Effective mass along ∇z from the ground state's density, in a triclinic lattice with space group P1̄

In the infinite continuum, H = −∇² + (∇²√ρ)/√ρ has ground state √ρ, where

ρ = 1 − 0.5 C₁ + 0.25 C₂ + 0.15 C₃
C₁ = cos x
C₂ = cos y
C₃ = cos z

The coordinates are the phases of the reciprocal basis vectors, in which ∇² = ∂x² + 0.5∂x∂y + 0.25∂x∂z + 1.25∂y² + 0.75∂y∂z + 1.5∂z². For small k along ∇z the lowest band is φ|k|². Bound φ = m/m*, which is also a mean-field condensate's superfluid fraction at this density.

Bounds are rounded outwards (lower ones down, upper ones up). Percentages come from the printed numbers.

For periodic u, the state √ρ exp(iκ(z + u)) has energy κ²J, where J = ⟨ρ|∇(z + u)|²⟩ is a mean over the cell. The best u is exact to order κ², so φ = min J/1.5. Term by term, 0.1 ≤ ρ ≤ 1.9, so φ ≥ 0.1. By Cauchy–Schwarz, any conserved current also gives a lower bound. A uniform one gives φ ≥ 1/⟨1/ρ⟩ ≥ 0.77. At fixed z, ρ averages to 1 + 0.15 cos z, so the best u(z) gives the harmonic mean of that, φ ≤ 0.989.

Any u has a residual r = ∇·ρ∇(z + u), and correcting it would lower J by exactly ⟨r (−∇·ρ∇)⁻¹ r⟩. Replacing ρ there by its extremes puts the minimum between J − R/0.1 and J − R/1.9, where R = ⟨r (−∇²)⁻¹ r⟩. These twelve waves are needed, with −∇²f = tf:

wave | t | mean square
f₁ = sin x | 1 | 1/2
f₂ = sin y | 1.25 | 1/2
f₃ = sin z | 1.5 | 1/2
f₄ = sin(x − y) | 1.75 | 1/2
f₅ = sin(y − z) | 2 | 1/2
f₆ = sin(x − z) | 2.25 | 1/2
f₇ = sin(x + y) | 2.75 | 1/2
f₈ = sin(x + z) | 2.75 | 1/2
f₉ = sin(y + z) | 3.5 | 1/2
f₁₀ = sin 2x | 4 | 1/2
f₁₁ = sin 2y | 5 | 1/2
f₁₂ = sin 2z | 6 | 1/2

∇z·∇C₁ = −0.125 f₁, ∇z·∇C₂ = −0.375 f₂ and ∇z·∇C₃ = −1.5 f₃. So u = 0 has r = 0.0625 f₁ − 0.09375 f₂ − 0.225 f₃ and R = 0.0625²×(1/2)/1 + 0.09375²×(1/2)/1.25 + 0.225²×(1/2)/1.5 ≈ 0.02234, giving 0.851 ≤ φ ≤ 0.993. Next vary u in f₁, f₂ and f₃.

−∇·(C₁∇f₁) = f₁₀
−∇·(C₂∇f₁) = (3/8) f₄ + (5/8) f₇
−∇·(C₃∇f₁) = (7/16) f₆ + (9/16) f₈
−∇·(C₁∇f₂) = −(1/2) f₄ + (3/4) f₇
−∇·(C₂∇f₂) = (5/4) f₁₁
−∇·(C₃∇f₂) = (7/16) f₅ + (13/16) f₉
−∇·(C₁∇f₃) = −(11/16) f₆ + (13/16) f₈
−∇·(C₂∇f₃) = −(9/16) f₅ + (15/16) f₉
−∇·(C₃∇f₃) = (3/2) f₁₂

With coefficients c₁, c₂ and c₃, J = 1.5 − 0.0625 c₁ + 0.09375 c₂ + 0.225 c₃ + 0.5 c₁² + 0.625 c₂² + 0.75 c₃². Near its minimum, u = 0.06 f₁ − 0.07 f₂ − 0.15 f₃ has J ≈ 1.4777 and
r = 0.0025 f₁ − 0.00625 f₂ + 0.011875 f₄ − 0.0165 f₅ + 0.047625 f₆ − 0.035625 f₇ − 0.066 f₈ + 0.0436875 f₉ + 0.03 f₁₀ + 0.021875 f₁₁ + 0.03375 f₁₂.
Then R ≈ 0.002182 (its largest parts being 36% from f₈, 23% from f₆ and 12% from f₉), so 0.970 ≤ φ ≤ 0.985. The best u has the symmetry of ∇z·∇ρ, and all such waves up to a cutoff give:

symmetrized waves in u | J/1.5 ≤ | φ ≥ | φ ≤ | width/(1 − φ) | time
3 with t ≤ 1.5 | 0.986 | 0.970 | 0.985 | 89% | 2 ms
9 with t ≤ 2.75 | 0.9839 | 0.9785 | 0.9837 | 31% | 0.8 ms
20 with t ≤ 5.25 | 0.9834 | 0.9813 | 0.9833 | 12% | 0.7 ms
45 with t ≤ 9 | 0.98312 | 0.98277 | 0.98311 | 2.0% | 21 ms
100 with t ≤ 15.25 | 0.983070 | 0.982998 | 0.983066 | 0.40% | 0.1 s
222 with t ≤ 26.25 | 0.983058 | 0.983046 | 0.983057 | 0.065% | 5 ms
495 with t ≤ 44.75 | 0.9830554 | 0.9830542 | 0.9830553 | 0.0065% | 22 ms

So 1.0172367 ≤ m*/m ≤ 1.0172380. Second order in ρ − 1 gives 1 − 0.02234/1.5, which is provably too high, by about 12% of 1 − φ. Along ∇x, φ lies in [0.8593, 0.8594], so that direction is heavier. Along ∇y, φ lies in [0.9567, 0.9568], so that direction is heavier.

Changing the modulation gives:

ρ | second order | certified φ
1 − 0.25 C₁ + 0.125 C₂ + 0.075 C₃ | 0.9963 | [0.9961, 0.9962]
1 + 0.25 C₂ + 0.15 C₃ | 0.9864 | [0.9860, 0.9861]
1 − 0.5 C₁ + 0.15 C₃ | 0.9874 | [0.9862, 0.9863]
1 − 0.5 C₁ + 0.25 C₂ | 0.9964 | [0.9959, 0.9960]